Conserved strings in an Ising model with transverse fields on some sites on a graph of five sites and eight bonds

Each site has a spin ½ with Pauli matrices X, Y, Z, and a string is a product of these. Find the lowest eigenvalue E₀, and the next, of
  (a) H = −Z₁Z₂ − Z₁Z₃ − Z₂Z₃ + Z₂Z₄ + Z₂Z₅ + Z₃Z₄ + Z₃Z₅ + Z₄Z₅ − 2X₂
  (b) H = −3Z₁Z₂ − 3Z₁Z₃ − 3Z₂Z₃ − 3Z₂Z₄ − 3Z₂Z₅ − 3Z₃Z₄ − 3Z₃Z₅ − 3Z₄Z₅ − X₅
  (c) H = 2Z₁Z₂ + 2Z₁Z₃ + 2Z₂Z₃ + 2Z₂Z₄ + 2Z₂Z₅ + 2Z₃Z₄ + 2Z₃Z₅ + 2Z₄Z₅ − 3X₁ − 2X₅

Lower bounds are rounded down. Percentages come from the rounded numbers as printed.

(a) A sum Σ aP of mutually anticommuting strings squares to Σ a², so it is at least −√(Σ a²). Splitting the terms into such groups,
  −2X₂ − Z₁Z₂ ≥ −√(4 + 1) = −√5
  −Z₁Z₃ − Z₂Z₃ + Z₂Z₄ + Z₃Z₄ + Z₂Z₅ + Z₃Z₅ + Z₄Z₅ ≥ −7 (term by term)
and E₀ ≥ −7 − √5 ≥ −9.2361.

The independent strings q₁ = Z₁Z₃, q₂ = Z₁Z₄ and q₃ = Z₁Z₅ commute with each other and with every term, so each can be set to ±1. Since Z₂Z₃ = q₁·Z₁Z₂, Z₂Z₄ = q₂·Z₁Z₂, Z₂Z₅ = q₃·Z₁Z₂, Z₁Z₃ = q₁, Z₃Z₄ = q₁q₂, Z₃Z₅ = q₁q₃, Z₄Z₅ = q₂q₃,
  H = −q₁ + q₁q₂ + q₁q₃ + q₂q₃ + (−1 − q₁ + q₂ + q₃)Z₁Z₂ − 2X₂.
Here Z₁Z₂ and X₂ anticommute. In a sector their sum is traceless, and gives a square root with either sign.

Each row is a sector. Its lowest level is the constant, if any, minus the length of each vector of coefficients.
q₁ q₂ q₃ | constant | coefficients of Z₁Z₂, X₂ | lowest level
+ + + | 2 | (0, −2) | 0
+ + − | −2 | (−2, −2) | −2 − 2√2 ≈ −4.828
+ − + | −2 | (−2, −2) | −2 − 2√2 ≈ −4.828
+ − − | −2 | (−4, −2) | −2 − 2√5 ≈ −6.472
− + + | 0 | (2, −2) | −2√2 ≈ −2.828
− + − | 0 | (0, −2) | −2
− − + | 0 | (0, −2) | −2
− − − | 4 | (−2, −2) | 4 − 2√2 ≈ 1.172

Each choice of the q's and of the roots' signs holds two states. So E₀ = −2 − 2√5 ≈ −6.4721, with two states. The next level is −2 − 2√2, and the gap is −2√2 + 2√5 ≈ 1.6437. The first bound was 43% too low.

(b) Grouping the terms,
  −X₅ − 3Z₂Z₅ ≥ −√(1 + 9) = −√10
  −3Z₁Z₂ − 3Z₁Z₃ − 3Z₂Z₃ − 3Z₂Z₄ − 3Z₃Z₄ − 3Z₃Z₅ − 3Z₄Z₅ ≥ −21 (term by term)
and E₀ ≥ −21 − √10 ≥ −24.1623.

The independent strings q₁ = Z₁Z₂, q₂ = Z₁Z₃ and q₃ = Z₂Z₄ commute with each other and with every term, so each can be set to ±1. Since Z₃Z₅ = q₁q₂·Z₂Z₅, Z₄Z₅ = q₃·Z₂Z₅, Z₁Z₂ = q₁, Z₁Z₃ = q₂, Z₂Z₃ = q₁q₂, Z₂Z₄ = q₃, Z₃Z₄ = q₁q₂q₃,
  H = −3q₁ − 3q₂ − 3q₁q₂ − 3q₃ − 3q₁q₂q₃ + (−3 − 3q₁q₂ − 3q₃)Z₂Z₅ − X₅.
Here Z₂Z₅ and X₅ anticommute. In a sector their sum is traceless, and gives a square root with either sign.

q₁ q₂ q₃ | constant | coefficients of Z₂Z₅, X₅ | lowest level
+ + + | −15 | (−9, −1) | −15 − √82 ≈ −24.055
+ + − | −3 | (−3, −1) | −3 − √10 ≈ −6.162
+ − + | 3 | (−3, −1) | 3 − √10 ≈ −0.162
+ − − | 3 | (3, −1) | 3 − √10 ≈ −0.162
− + + | 3 | (−3, −1) | 3 − √10 ≈ −0.162
− + − | 3 | (3, −1) | 3 − √10 ≈ −0.162
− − + | −3 | (−9, −1) | −3 − √82 ≈ −12.055
− − − | 9 | (−3, −1) | 9 − √10 ≈ 5.838

Each choice of the q's and of the roots' signs holds two states. So E₀ = −15 − √82 ≈ −24.0554, with two states. The next level is −3 − √82, and the gap is 12. The first bound was 0.44% too low.

(c) Grouping the terms,
  −3X₁ + 2Z₁Z₂ ≥ −√(9 + 4) = −√13
  −2X₅ + 2Z₂Z₅ ≥ −√(4 + 4) = −2√2
  2Z₁Z₃ + 2Z₂Z₃ + 2Z₂Z₄ + 2Z₃Z₄ + 2Z₃Z₅ + 2Z₄Z₅ ≥ −12 (term by term)
and E₀ ≥ −12 − 2√2 − √13 ≥ −18.4340.

The independent strings q₁ = Z₂Z₃ and q₂ = Z₂Z₄ commute with each other and with every term, so each can be set to ±1. Since Z₁Z₃ = q₁·Z₁Z₂, Z₃Z₅ = q₁·Z₂Z₅, Z₄Z₅ = q₂·Z₂Z₅, Z₂Z₃ = q₁, Z₂Z₄ = q₂, Z₃Z₄ = q₁q₂,
  H = 2q₁ + 2q₂ + 2q₁q₂ + (2 + 2q₁)Z₁Z₂ − 3X₁ + (2 + 2q₁ + 2q₂)Z₂Z₅ − 2X₅.
Here Z₁Z₂ and X₁ anticommute, and Z₂Z₅ and X₅ anticommute, while the two groups commute. In a sector both groups and their product are traceless, so each gives a square root with either sign.

q₁ q₂ | constant | coefficients of Z₁Z₂, X₁ | coefficients of Z₂Z₅, X₅ | lowest level
+ + | 6 | (4, −3) | (6, −2) | 1 − 2√10 ≈ −5.325
+ − | −2 | (4, −3) | (2, −2) | −7 − 2√2 ≈ −9.828
− + | −2 | (0, −3) | (2, −2) | −5 − 2√2 ≈ −7.828
− − | −2 | (0, −3) | (−2, −2) | −5 − 2√2 ≈ −7.828

Each choice of the q's and of the roots' signs holds two states. So E₀ = −7 − 2√2 ≈ −9.8284, with two states. The next level is −5 − 2√2, and the gap is 2. The first bound was 88% too low.